Sturmian bounds for H₅⁴⁺ as an uneven chain

Nuclei 1–5, each of charge 1, are fixed on the z axis at 0, 1.2, 3, 4.8 and 6. An electron in ℝ³, at distances r₁, …, r₅ from them, has H = −½Δ − 1/r₁ − … − 1/r₅ in atomic units. We enclose its ground energy E.

Bounds are rounded outwards (lower ones down, upper ones up), and the ratios Mv/v up for E's lower bound and down for its upper one. Gaps and percentages of −E come from the printed bounds.

The point group D∞h makes the sites within {1,5} and {2,4} equivalent. The table gives the distances Rᵢⱼ, the potential of the other charges Zⱼ, and ⟨H⟩ (rounded up) in each nucleus's own 1s orbital. Distances, overlaps and matrices are shown rounded, but used unrounded.
site | to 1 | to 2 | to 3 | to 4 | to 5 | Σ Zⱼ/Rᵢⱼ | 1s energy
1 | 0 | 1.2 | 3 | 4.8 | 6 | 1.54 | −1.87
2 | 1.2 | 0 | 1.8 | 3.6 | 4.8 | 1.88 | −2.16
3 | 3 | 1.8 | 0 | 1.8 | 3 | 1.78 | −2.18
Site 3 gives E ≤ −2.18, and merging all 5 units of charge gives E ≥ −12.5.

In the inner product of −½Δ + k²/2, k/rᵢ = Σₙ Pᵢₙ/n, where Pᵢₙ projects on the n² Sturmians of shell n about site i (hydrogen orbitals, all with exponent k). So H ≥ −k²/2 exactly when K = Σ ZᵢPᵢₙ/n is at most k (Birman–Schwinger). Past shell N, replacing 1/n by 1/(N+1) raises K and gives a lower bound on E, while replacing it by 0 gives an upper bound. As Σₙ Pᵢₙ = 1, either leaves a finite matrix.

For N = 1, K ≤ 2.5 + ½Σ ZᵢPᵢ₁, and that sum's nonzero eigenvalues are those of Mᵢⱼ = S(Rᵢⱼ)Zⱼ, with the overlap S(R) = (1+kR)e^(−kR). For a positive v, the top one lies between the least and greatest (Mv)ᵢ/vᵢ (Collatz–Wielandt). At k = 3.1, S(1.2) = 0.114, S(1.8) = 0.025, S(3) = 0.00094 and the rest are under 0.0005. Here are M, with its columns summed over equivalent sites, and a v:
M | 1,5 | 2,4 | 3 | v | Mv/v
1 | 1.000 | 0.114 | 0.001 | 1 | 1.116
2 | 0.114 | 1.000 | 0.025 | 1 | 1.140
3 | 0.002 | 0.050 | 1 | 1 | 1.052
So K ≤ 2.5 + 1.140/2 ≤ 3.1, and E ≥ −4.805.
For the upper bound, K ≥ Σ ZᵢPᵢ₁. At k = 1.55, S(1.2) = 0.445, S(1.8) = 0.233, S(3) = 0.054, S(3.6) = 0.025, S(4.8) = 0.0050 and S(6) = 0.00094. Here are M, with its columns summed over equivalent sites, and a v:
M | 1,5 | 2,4 | 3 | v | Mv/v
1 | 1.001 | 0.450 | 0.054 | 4 | 1.631
2 | 0.450 | 1.025 | 0.233 | 5 | 1.617
3 | 0.108 | 0.466 | 1 | 5 | 1.552
So K reaches 1.552 ≥ 1.55, and E ≤ −1.20125.

More shells, with k tuned, give these bounds in interval arithmetic. Only functions invariant under D∞h are needed, as the ground state is positive.
N | functions | tail 5/(N+1) | lower | upper | gap/(−E) | time
1 | 3 | 5/2 | −4.69 | −1.25 | 143% | 20 ms
2 | 8 | 5/3 | −3.19 | −1.61 | 66% | 20 ms
3 | 16 | 5/4 | −2.73 | −1.94 | 33% | 20 ms
4 | 26 | 1 | −2.55 | −2.13 | 17% | 20 ms
6 | 54 | 5/7 | −2.45 | −2.32 | 5.4% | 20 ms
8 | 92 | 5/9 | −2.422 | −2.378 | 1.8% | 30 ms
12 | 198 | 5/13 | −2.412 | −2.400 | 0.50% | 60 ms
16 | 344 | 5/17 | −2.4099 | −2.4052 | 0.20% | 0.1 s
20 | 530 | 5/21 | −2.4092 | −2.4067 | 0.10% | 0.3 s
From N = 12 to 20 the gap falls like N^−3.1. The upper bound passes site 3's −2.18 by N = 6. An uncertified Ritz calculation in 215 Gaussians gives −2.4082.

A cut only misprices the weight beyond it. Here, uncertified, are the N = 20 trial state's weights ⟨Pᵢₙ⟩ in percent, the Gaussians' ⟨1/rᵢ⟩ = −∂E/∂Zᵢ, and the same derivative of the N = 2 lower bound.
site | n=1 | 2 | 3 | 4 | 5 | n>5 | ⟨1/rᵢ⟩ | at N=2
1 | 8.7 | 14.1 | 16.2 | 14.0 | 13.4 | 33.6 | 0.455 | 1.10
2 | 27.1 | 17.2 | 17.5 | 13.4 | 10.2 | 14.6 | 0.698 | 1.18
3 | 34.8 | 24.2 | 22.1 | 9.4 | 6.1 | 3.4 | 0.830 | 0.830
So ⟨−½Δ⟩ ≈ −2.408 + 2×0.455 + 2×0.698 + 0.830 ≈ 0.73. Cutting only some sites from 20 shells to 2 drops the lower bound from −2.410 to −2.736 for {1,5} (14% of −E), −2.605 for {2,4} (8.1%) and −2.455 for {3} (1.9%).

Changing the charge of {3}, at N = 20:
charge | E
0.25 | [−1.9370, −1.9334]
0.5 | [−2.0715, −2.0682]
0.75 | [−2.2243, −2.2215]
1 | [−2.4092, −2.4067]
1.25 | [−2.6468, −2.6439]
1.5 | [−2.9556, −2.9510]
E is concave in it, with slope −⟨1/r₃⟩. So the chords from 1 to 0.75 and 1.25 prove 0.72 ≤ ⟨1/r₃⟩ ≤ 0.961.